Where are the electrons of Kr²¹⁺?

Kr²¹⁺ (phosphorus-like krypton) has 15 electrons and a fixed nucleus, with H = Σᵢ(−½∇ᵢ² − 36/rᵢ) + W (continuum, nonrelativistic, atomic units), where W sums 1/rᵢⱼ over 105 pairs. Let n count the electrons within R of the nucleus. Bound ⟨n⟩ in an exact ground state, of energy E, for R = 0.06, 0.28 and 0.59 bohr.

Bounds are rounded outwards (lower ones down, upper ones up). The gap and percentages come from the printed numbers.

The Hartree–Fock determinant [Ne] 3s² 3p³ ⁴S° gives E ≤ −2485.9. So for any number t, a lower bound L on H + tn gives, in the ground state, t⟨n⟩ ≥ L − E ≥ L + 2485.9. Smearing the 15 electrons to Gaussians of width s lowers their repulsion, and their difference from a screening charge (charges q shaped like exp(−r²/a²)) has a positive Coulomb energy. Dropping that square gives Onsager's inequality W ≥ Σᵢu(rᵢ) − D, with u(r) = maxₛ[Σq erf(r/√(a² + s²))/r − 1/(√(2π)s)] and D = ΣΣqq′/√(π(a² + a′²)). That leaves independent electrons, whose lowest levels we add up. At t = 0, (q, a) = (1.9, 0.044), (6.6, 0.13), (6.5, 0.39) gives D ≤ 465.99 (the unrounded sum of self-energies near 32.7, 134, 43.2 and cross terms near 103, 35.5, 118). At a few radii, with one term for each Gaussian and the smeared electron's self-energy last, adding the terms as rounded:

r | best s | u(r) | screened charge 36 − ru
0.02 | 0.029 | 39 + 55 + 19 − 14 = 99 | 34.0
0.05 | 0.037 | 29.7 + 52.7 + 18.6 − 10.8 = 90.2 | 31.5
0.1 | 0.054 | 18.2 + 45.2 + 18.2 − 7.4 = 74.2 | 28.6
0.2 | 0.092 | 9.4 + 30.5 + 16.9 − 4.3 = 52.5 | 25.5
0.5 | 0.22 | 3.79 + 13.13 + 11.51 − 1.81 = 26.62 | 22.7
1 | 0.48 | 1.89 + 6.57 + 6.36 − 0.83 = 13.99 | 22.0

Lower bounds on the filled levels of −½∇² − 36/r + u are 1s² −555.48, 2s² −102.55, 2p⁶ −97.03, 3s² −37.13, 3p³ −35.18, so E ≥ −2078.04 − 465.99 ≥ −2544.1. That gap, 58.2 or 2.3% of the upper bound's size, gets divided by t, so t can't be small, while a large t distorts the atom.

The term tn is a barrier of radius R for t > 0, which bounds the count from below, and a well for t < 0, which bounds it from above. The screening is refitted each time. The table has the best t tried from a round series, and, if that gives information, a smaller and a larger one.

R | t | L | count
0.06 | 150 | −2255.0 | ≥ 1.5
0.06 | 300 | −1999.4 | ≥ 1.6
0.06 | 700 | −1563.9 | ≥ 1.3
0.06 | −100 | −2756.8 | ≤ 2.8
0.06 | −200 | −2988.7 | ≤ 2.6
0.06 | −500 | −3869.8 | ≤ 2.8
0.28 | 30 | −2250.8 | ≥ 7.8
0.28 | 70 | −1897.4 | ≥ 8.4
0.28 | 150 | −1569.5 | ≥ 6.1
0.28 | −20 | −2749.3 | ≤ 13.2
0.28 | −50 | −3117.6 | ≤ 12.7
0.28 | −100 | −3794.7 | ≤ 13.1
0.59 | 15 | −2341.1 | ≥ 9.6
0.59 | 30 | −2165.1 | ≥ 10.6
0.59 | 70 | −1751.6 | ≥ 10.4
0.59 | −700 | −13006.6 | ≤ 15.1 (no information)

For the barrier of height 70 and radius 0.28, (q, a) = (2, 0.046), (4.9, 0.15), (8, 0.45) gives D ≤ 358.93 and, per electron, the lower bounds 1s² −501.50, 2s² −55.33, 2p⁶ −47.06, 3s² −29.58, 3p³ −27.74, so H + tn ≥ −1538.40 − 358.93 ≥ −1897.4. Hence ⟨n⟩ ≥ (−1897.4 + 2485.9)/70 ≥ 8.4. Keeping the screening of t = 0 would give only 8.1.

For the well of depth 50 and radius 0.28, (q, a) = (1.8, 0.043), (7.6, 0.14), (5.6, 0.25) gives D ≤ 562.54 and, per electron, the lower bounds 1s² −596.55, 2s² −141.73, 2p⁶ −137.14, 3d⁵ −51.13, so H + tn ≥ −2555.05 − 562.54 ≥ −3117.6. Hence ⟨n⟩ ≤ (−3117.6 + 2485.9)/(−50) ≤ 12.7. Keeping the screening of t = 0 would give only 12.9.

Taking the best rows, and that the count lies between 0 and 15:

R | subshells with ⟨r⟩ < R | determinant's count | certified count | enclosed charge 36 − ⟨n⟩
0.06 | 1s | 2.0 | 1.6 to 2.6 | 33.4 to 34.4
0.28 | 1s 2s 2p | 9.9 | 8.4 to 12.7 | 23.3 to 27.6
0.59 | 1s 2s 2p 3s 3p | 14.0 | 10.6 to 15.0 | 21.0 to 25.4

The intervals span 50%, 43% and 31% of the determinant's counts. On average at most 4.4 electrons lie beyond 0.59 bohr.